Relaxation rate of a facilitated spin chain with additive rates

In equilibrium the sites of an infinite chain independently hold 0 or 1, with probabilities 1/4 and 3/4. Site i is redrawn at a rate equal to the number of the sets {i + 2}, {i − 2, i − 1} and {i − 2, i + 1} that hold only 1's. Bound the generator's gap Δ.

All bounds are rounded outwards (lower ones down, upper ones up). The percentage width comes from the printed bounds.

Minus the generator is H = Σhᵢ, where hᵢ = g(1 − average over site i), and the rate g depends on the context, which is written with a dot for that site. A site with 11 on its right is always mobile, so that string can spread to free any site, and only constants are invariant.

On 2 free sites (in parentheses) between fixed ones, the slowest blocks of H are
00(00,01)01 (and 7 more with this spectrum): [[3,−3], [−1,1]]/4, eigenvalues 0, 1
00(00,01,10,11)11: [[6,−3,−3,0], [−1,4,0,−3], [−1,0,4,−3], [0,−1,−1,2]]/4, eigenvalues 0, 1 (×2), 2
01(00,01,10,11)10 (and 1 more with this spectrum): [[6,−3,−3,0], [−1,4,0,−3], [−1,0,7,−6], [0,−1,−2,3]]/4, eigenvalues 0, 1, 3/2, 5/2
01(00,01,10,11)11: [[9,−6,−3,0], [−2,5,0,−3], [−1,0,10,−9], [0,−1,−3,4]]/4, eigenvalues 0, 1, 5/2, 7/2
10(00,01,10,11)01: [[3,−3,0,0], [−1,4,0,−3], [0,0,3,−3], [0,−1,−1,2]]/4, eigenvalues 0, 1/2, 1, 3/2
11(00,01,10,11)00: [[3,0,−3,0], [0,6,0,−6], [−1,0,4,−3], [0,−2,−1,3]]/4, characteristic polynomial x(16x³ − 64x² + 75x − 24), eigenvalues 0, 0.523, 1.35, 2.13
11(00,01,10,11)01: [[6,−3,−3,0], [−1,7,0,−6], [−1,0,7,−6], [0,−2,−2,4]]/4, characteristic polynomial x(4x − 7)(4x² − 17x + 16), eigenvalues 0, (17 − √33)/8, 7/4, (17 + √33)/8

On 3 free sites, the slowest blocks of H are
01(001,011,100,101,110,111)00: [[6,−3,0,−3,0,0], [−1,4,0,0,0,−3], [0,0,3,0,−3,0], [−1,0,0,7,0,−6], [0,0,−1,0,4,−3], [0,−1,0,−2,−1,4]]/4, characteristic polynomial x(x − 1)(256x⁴ − 1536x³ + 3168x² − 2608x + 675), eigenvalues 0, 0.474, 1, 1.37, 1.58, …
10(000,001,010,011,100,101,110,111)10: [[3,0,−3,0,0,0,0,0], [0,6,0,−3,0,−3,0,0], [−1,0,4,0,0,0,−3,0], [0,−1,0,7,0,0,0,−6], [0,0,0,0,6,−3,−3,0], [0,−1,0,0,−1,5,0,−3], [0,0,−1,0,−1,0,8,−6], [0,0,0,−2,0,−1,−2,5]]/4, characteristic polynomial x(x − 1)(256x⁶ − 2560x⁵ + 10128x⁴ − 20168x³ + 21086x² − 10746x + 1989), eigenvalues 0, 0.406, 1, 1.13, 1.38, …
11(000,001,010,011,100,101,110,111)00: [[3,0,0,0,−3,0,0,0], [0,9,0,−3,0,−6,0,0], [0,0,6,0,0,0,−6,0], [0,−1,0,10,0,0,0,−9], [−1,0,0,0,4,0,−3,0], [0,−2,0,0,0,8,0,−6], [0,0,−2,0,−1,0,6,−3], [0,0,0,−3,0,−2,−1,6]]/4, eigenvalues 0, 0.341, 0.709, 1.35, 1.67, …

Upper bounds. A test function Σₓe^(ikx)uₓ gives Δ ≤ f/S, its Dirichlet form over its variance, per site. Below, [w] is 1 where the string w occurs and 0 elsewhere. For u = [000000] at k = 0, f sums probability × rate × |change|² over one direction of each move that contributes: 00000(1→0)01 9/65536 × 1/4 × 4; 00000(1→0)11 27/65536 × 1/4 × 1; 10000(1→0)01 27/65536 × 1/4 × 1; 11(1→0)00000 27/65536 × 1/4 × 1. S is the Fourier sum of the covariances at all distances, and both come from unrounded values. The best few distinct bounds from each length of string, with k the best multiple of π/2 or π/3 for each u:
u | mean | covariance at distance 0, 1, … | k | S | f | Δ ≤
[0] | 1/4 | 3/16 | 0 | 3/16 | 45/128 | 15/8
[00] | 1/16 | 15/256, 3/256 | 0 | 21/256 | 9/64 | 12/7
[01] | 3/16 | 39/256, −9/256 | π | 57/256 | 117/256 | 39/19
[000] | 1/64 | 63/4096, 15/4096, 3/4096 | 0 | 99/4096 | 117/4096 | 13/11
[010] | 3/64 | 183/4096, −9/4096, 27/4096 | π | 255/4096 | 333/4096 | 111/85
[0000] | 1/256 | 255/65536, 63/65536, 15/65536, 3/65536 | 0 | 417/65536 | 117/16384 | 156/139
[00000] | 1/1024 | 0.000976, 0.000243, 0.0000601, 0.0000143, … | 0 | 1695/1048576 | 117/65536 | 624/565
[000000] | 1/4096 | 0.000244, 0.0000610, 0.0000152, 3.76×10⁻⁶, … | 0 | 6813/16777216 | 117/262144 | 832/757
Optimizing u on 2, 3, 7, 9 sites (2, 4, 64, 256 parameters, 0.4 s) gives Δ ≤ 1.58, 0.940, 0.604, 0.550 at k = 0.

Lower bounds. Let εₘ be the least nonzero level of m consecutive terms with the worst fixed boundary. Terms more than 2 apart commute, so their products are ≥ 0, and ‖h‖ ≤ 3. Squaring the block and adding its translates, as Knabe did, then gives Δ ≥ (mεₘ − 2² × 3)/(m − 2), which no length below makes positive. More flexibly, a semidefinite program makes Σᵢⱼhᵢhⱼ/(m − |i − j|) − γΣhᵢ/m + Y⊗1 − 1⊗Y ≥ 0 on the block, where Y acts on the excited states of m − 1 terms, within each class of strings that they connect. Over all translates Y cancels and only distant products are missing, so H² ≥ γH and Δ ≥ γ.
m | largest matrix | εₘ ≥ | that boundary | unknowns in Y | γ | seconds
3 | 8 | 0.3408 | 11…00 | 64 | fails (≈ −0.047) | 0.07
4 | 16 | 0.2567 | 11…00 | 334 | none | 0.1
5 | 32 | 0.2155 | 11…00 | 1540 | 0.125 | 1
6 | 64 | 0.1913 | 11…00 | 6720 | 0.127 | 61
7 | 128 | 0.1759 | 11…00 | – | not run | 0.2
8 | 256 | 0.1655 | 11…00 | – | not run | 0.6

What mattered at m = 5. Each version of that inequality is limited by a worst block state (uncertified), whose products at distance 0, 1, … add up to about the best γ, in units of its energy. With Y = 0 it has 34, 18, 29, 8, 11% of its energy on successive terms, whereas Y forces equal shares.
version | % of its energy in the leading contexts | products by distance | γ
Y = 0 | 10·10: 38, 11·10: 29, 00·01: 25, 11·00: 5, the rest: 3 | 1.313, −0.276, −1.243, 0.020, 0.018 | none
no products beyond distance 2 | 00·01: 75, 10·01: 25 | 1.000, ≈0, −1.000 | none
full | 11·00: 88, 11·10: 6, 10·10: 2, 11·11: 1, the rest: 3 | 1.089, −0.582, −0.406, 0.018, 0.006 | 0.125

So 0.127 ≤ Δ ≤ 0.550, a width of 77% of the upper bound.